Casimir inequalities for a spin-(1, ½, 1, ½) Heisenberg strip with four sites, one triangle and one pentagon per cell

Each cell n ∈ ℤ has spins aₙ, bₙ, cₙ and dₙ of lengths 1, ½, 1 and ½ (ħ = 1), and

H = Σₙ [aₙ·bₙ + bₙ·cₙ + aₙ·cₙ + bₙ·bₙ₊₁ + cₙ·dₙ + dₙ·aₙ₊₁].

Bound the ground-state energy per cell, e, in exact rationals by adding angular momenta.

Bounds and percentage ranges are rounded outwards (lower ends down, upper ends up), but a fraction's decimal after ≈ is rounded to the nearest. The gap and percentages come from the printed bounds.

Averaged over n, let x = ⟨aₙ·bₙ + bₙ·cₙ⟩/2, y = ⟨aₙ·cₙ⟩, z = ⟨bₙ·bₙ₊₁⟩ and u = ⟨cₙ·dₙ + dₙ·aₙ₊₁⟩/2, so that e = 2x + y + z + 2u. A block here is two groups of spins, with one coupling inside each and one between them. The pairs in a group of total length A add up to [A(A + 1) − Σs(s + 1)]/2, and groups of lengths A ≥ B have a scalar product in [−B(A + 1), AB]. A block's lowest level, averaged over its images under the lattice's symmetries, is a linear inequality on the means, and a linear program combines these.

Single bonds give x ≥ −1, y ≥ −2, z ≥ −3/4 and u ≥ −1, so e ≥ −2 − 2 − 3/4 − 2 = −27/4 = −6.75.

Blocks of three spins:
- (a₁ + b₁ + c₁)² ≥ 3/4 (spin ½ or more) puts its three pairs' sum at or above (3/4 − 2×2 − 3/4)/2, so 2x + y ≥ −2 (the last optimum had −4).
- b₂·(b₁ + b₃) ≥ −½×(1 + 1), so z ≥ −1/2 (was −3/4).
- d₁·(c₁ + a₂) ≥ −½×(2 + 1), so u ≥ −3/4 (was −1).
Then e = (2x + y) + z + 2u ≥ −2 − 1/2 − 3/2 = −4. An optimal point is x = −1/8, y = −7/4, z = −1/2, u = −3/4. Such blocks of four, five or six gain nothing in x, y, z and u alone.

Bring in the uncoupled p = ⟨bₙ·aₙ₊₁ + cₙ·bₙ₊₁⟩/2, q = ⟨aₙ·bₙ₊₁ + bₙ·cₙ₊₁⟩/2 and r = ⟨bₙ·bₙ₊₂⟩, which must cancel in the end:
- With b₁ + a₂ + c₂ + b₃ of length 0, 1, 2 or 3, 4 b₂·(b₁ + a₂ + c₂ + b₃) + b₁·a₂ + b₁·c₂ + b₁·b₃ + a₂·c₂ + a₂·b₃ + c₂·b₃ is at least 0 − 11/4 = −11/4, −4 − 7/4 = −23/4, −6 + 1/4 = −23/4 or −8 + 13/4 = −19/4, so 8x + y + 8z + 2p + 2q + r ≥ −23/4.
- c₁·(a₁ + d₁) ≥ −1×(3/2 + 1), so y + u ≥ −5/2.
- With a₁ + c₁ of length 0, 1 or 2, −2 b₂·(a₁ + c₁) + a₁·c₁ is at least 0 − 2 = −2, −1 − 1 = −2 or −2 + 1 = −1, so y − 2p − 2q ≥ −2.
- b₁·b₃ ≤ ½×½, so r ≤ 1/4.
Then e = (1/2)(2x + y) + (1/8)(8x + y + 8z + 2p + 2q + r) + (1/4)(y + u) + (1/8)(y − 2p − 2q) + (7/4)u − (1/8)r ≥ −1 − 23/32 − 5/8 − 1/4 − 21/16 − 1/32 = −63/16 = −3.9375. An optimal point is x = −1/8, y = −7/4, z = −7/16, u = −3/4, p = −5/32, q = 9/32, r = 1/4.

Bring in the uncoupled t = ⟨aₙ·dₙ + dₙ·cₙ₊₁⟩/2, which must cancel in the end:
- With a₂ + c₂ of length 0, 1 or 2, 2 (a₂ + c₂)·(d₁ + b₂ + d₂) + 5 a₂·c₂ is at least 0 − 10 = −10, −5 − 5 = −10 or −9 + 5 = −4, so 4x + 5y + 4u + 4t ≥ −10.
- a₁·d₁ ≤ ½×1, so t ≤ 1/2.
Then e = (1/3)(2x + y) + (1/8)(8x + y + 8z + 2p + 2q + r) + (1/12)(4x + 5y + 4u + 4t) + (1/8)(y − 2p − 2q) + (5/3)u − (1/8)r − (1/3)t ≥ −2/3 − 23/32 − 5/6 − 1/4 − 5/4 − 1/32 − 1/6 = −47/12 ≈ −3.9167. An optimal point is x = −1/6, y = −5/3, z = −5/12, u = −3/4, p = 7/24, q = −1/8, r = 1/4, t = 1/2.

All two-group blocks of up to six among nine consecutive spins (ordered a₁, b₁, c₁, d₁, a₂, …), with 20 unknowns, give e ≥ −3.8944 from 19 inequalities, a separate certificate that is not printed. The uncoupled p, q, r and t were picked with hindsight, by trying subsets of the means in this program's certificate.

From above, take products of blocks in which two groups at full length are coupled to their least total spin. The projection theorem gives the moments, and a bond between blocks has their product. Periods of 1 and 2 cells were searched.
- Single spins, repeated every two cells: point a₁, d₁, b₂, c₂ up and b₁, c₁, a₂, d₂ down. Then x = (−2×1/2 + 2×1/2)/4 = 0, y = −1, z = −1/4 and u = −1/2, so e ≤ −9/4 = −2.25.
- Pairs, repeated every two cells: couple a₁ with c₁ to a singlet, so that ⟨a₁·c₁⟩ = −2; couple b₁ with b₂ to a singlet, so that ⟨b₁·b₂⟩ = −3/4; couple a₂ with d₁ to total spin ½, pointing up, so that ⟨d₁·a₂⟩ = −1, ⟨aᶻ₂⟩ = 2/3 and ⟨dᶻ₁⟩ = −1/6; likewise c₂ with d₂, pointing down. Then x = 0, y = (−2 − 4/9)/2 = −11/9, z = (−3/4 + 0)/2 = −3/8 and u = (2×0 − 2×1)/4 = −1/2, so e ≤ −187/72 ≈ −2.5972.
- Up to five spins, repeated every two cells: couple a₁ with c₁ to a singlet, so that ⟨a₁·c₁⟩ = −2; couple b₁ with b₂ to a singlet, so that ⟨b₁·b₂⟩ = −3/4; couple d₁ + c₂ (spin 3/2) with a₂ + d₂ (spin 3/2) to a singlet, so that, for example, ⟨d₁·d₂⟩ = −5/12, ⟨a₂·c₂⟩ = −5/3 and ⟨d₁·a₂⟩ = −5/6. Then x = 0, y = (−2 − 5/3)/2 = −11/6, z = (−3/4 + 0)/2 = −3/8 and u = (2×0 − 2×5/6)/4 = −5/12, so e ≤ −73/24 ≈ −3.0417.

Numerically, locally translation-invariant density matrices on 9 spins certify e ≥ −3.669 (1 s for the best cluster tried), and a matrix-product state of bond dimension 32 certifies e ≤ −3.525 (1 s). The gap between the rational bounds −3.8944 (from all two-group blocks) and −73/24 is 0.853, about 24% of |e| ≈ 3.525. By the numerical bounds, the rational lower bound's own error is 26 to 44% of that gap.

The matrix-product state has x = −0.120, y = −1.545, z = −0.388, u = −0.676, p = 0.002, q = 0.098, r = 0.149 and t = 0.382 (uncertified). Its excess over −47/12, which includes its own error, is the sum of each inequality's slack times its multiplier:

inequality | slack | multiplier | product
2x + y ≥ −2 | 0.215 | 1/3 | 0.072
8x + y + 8z + 2p + 2q + r ≥ −23/4 | 0.490 | 1/8 | 0.061
4x + 5y + 4u + 4t ≥ −10 | 0.619 | 1/12 | 0.052
y − 2p − 2q ≥ −2 | 0.255 | 1/8 | 0.032
u ≥ −3/4 | 0.074 | 5/3 | 0.123
r ≤ 1/4 | 0.101 | 1/8 | 0.013
t ≤ 1/2 | 0.118 | 1/3 | 0.039

These products, from the rounded means, add up to 0.392.